Band bottom of a tetragonal array of quantum dots with space group P4₂/mnm

A particle in the infinite continuum has H = −∇²/(4π²) + V. The cell is spanned by perpendicular vectors of lengths 1, 1 and 1.5. With centres in fractional coordinates, V = −4 in balls of radius 0.14 centred at (0.2, 0.2, 0.2), (0.2, 0.2, 0.8), (0.3, 0.7, 0.3), (0.3, 0.7, 0.7), (0.7, 0.3, 0.3), (0.7, 0.3, 0.7), (0.8, 0.8, 0.2) and (0.8, 0.8, 0.8); and V = 0 elsewhere. Bound its least energy E₀.

Bounds are rounded outwards (lower ones down, upper ones up), and each term in a sum's upper bound is rounded up. Percentage widths come from the printed numbers.

The balls fill f = 8×(4π/3)×0.14³/1.5 ≈ 0.061302 of the cell. So ⟨V⟩ ≈ −0.24521, its variance is σ² ≈ 0.9207, and −4 ≤ E₀ ≤ −0.245. Wave vectors are listed in the reciprocal basis, so exp(2πi G·r) is periodic for integers G = (h, j, l), and |G|² = h² + j² + (4/9)l². The ground state is periodic, and every wave but the constant has kinetic energy t = |G|² ≥ 4/9. Temple's bound fails, since 4/9 − 4 doesn't exceed ⟨V⟩. Capping all those t at 4/9 lowers H to 4/9 + V minus 4/9 times the projector on the constant. So E is a lower bound if 4/9 + V − E is positive, with harmonic mean at least 4/9. At E = −3.586 that mean is 1/(0.061302/(4/9 − 0.414) + 0.938698/(4/9 + 3.586)) ≈ 0.4451.

The Fourier coefficients are V(G) = V f F S, where F = 3(sin x − x cos x)/x³ at x = 2π|G| × radius, and S is the mean of exp(−2πi G·r) over the centres. Let w sum |V(G)|² over a set of equivalent G, so that by Parseval the w total σ². Among the first shells, it vanishes for (0, 0, 1), (1, 0, 0) and (1, 0, 2). Off the constant, H ≥ t − 4, so by the Schur complement any E below −32/9 with Σ w/(t − 4 − E) ≤ ⟨V⟩ − E is a lower bound. Try E = −3.556, with F and w calculated from unrounded values:

G | count | t | x | F | S | w | w/(t − 0.444) ≤
(1, 0, 1) | 8 | 13/9 | 1.06 | 0.893 | 0.095 | 0.00349 | 0.0035
(0, 0, 2) | 2 | 16/9 | 1.17 | 0.869 | −0.809 | 0.05944 | 0.0446
(1, 1, 0) | 4 | 2 | 1.24 | 0.854 | 0.095 | 0.00160 | 0.0011
(1, 1, 1) | 8 | 22/9 | 1.38 | 0.823 | −0.280 | 0.0255 | 0.0128
(1, 1, 2) | 8 | 34/9 | 1.71 | 0.737 | −0.077 | 0.00156 | 0.0005

The remaining 0.829, or 90% of σ², has t ≥ 4 and adds at most 0.2332. The total, 0.2957, is under ⟨V⟩ − E ≥ 3.3107, so E₀ ≥ −3.556, which beats −3.586.

In real space, cut out a ball of radius 0.265 around each dot, with a free (Neumann) wall, which can only lower the energy. These don't overlap, and H ≥ 0 between them. At E = −0.874 the radial solution sin(qr)/r has q ≈ 11.11, no node, and u′/u ≈ −6.97 at r = 0.14. The outer solution, with decay rate 5.874 and no slope at the wall, has the lower value −6.98 there. Joined, they make a positive u with Hu ≥ Eu, so E₀ ≥ −0.874, which is better than −3.556.

Now keep all waves below t = Λ, and write [g] for a function's matrix in them. Schur's bound subtracts ([V²] − [V]²)/(Λ − 4 − E) from [V]. Capping the kinetic energy at Λ replaces [V] by [1/(Λ + V − E)]⁻¹ − Λ + E, since a positive g is at least [1/g]⁻¹. Either way, E is a lower bound if t plus that matrix has no eigenvalue below E.

waves | Λ | Ritz (upper) | Schur | capped | width/(⟨V⟩ − E₀) | time
1 | 4/9 | −0.24 | −3.82 | −3.59 | 1237% | 6 ms
17 | 2 | −0.28 | −2.65 | −2.25 | 728% | 9 ms
45 | 4 | −0.29 | −1.46 | −1.13 | 310% | 12 ms
145 | 76/9 | −0.45 | −0.73 | −0.64 | 70% | 38 ms
375 | 16 | −0.501 | −0.567 | −0.555 | 20% | 0.2 s
1009 | 265/9 | −0.516 | −0.536 | −0.535 | 7.0% | 3.0 s

So −0.535 ≤ E₀ ≤ −0.516. The table's percentages take ⟨V⟩ − E₀ as 0.27079. From 145 waves on, the width falls about as Λ^−1.8. The Ritz state has kinetic energy 0.46, and 24% of its weight in the balls, which fill 6.1%.

Second-order perturbation theory has Σw/t ≈ 0.0024 + 0.0334 + 0.0008 + 0.0104 + 0.0004, plus at most 0.2073. Its energy, in [−0.500, −0.292], is provably too high.

At other strengths:

V scaled by | ⟨V⟩ | capped, one wave | E₀ from 375 waves
−1 | 0.245 | 0.024 | [0.1480, 0.1552]
0.25 | −0.061 | −0.601 | [−0.0726, −0.0712]
1 | −0.245 | −3.586 | [−0.555, −0.501]
4 | −0.981 | −15.584 | [−9.3, −7.8]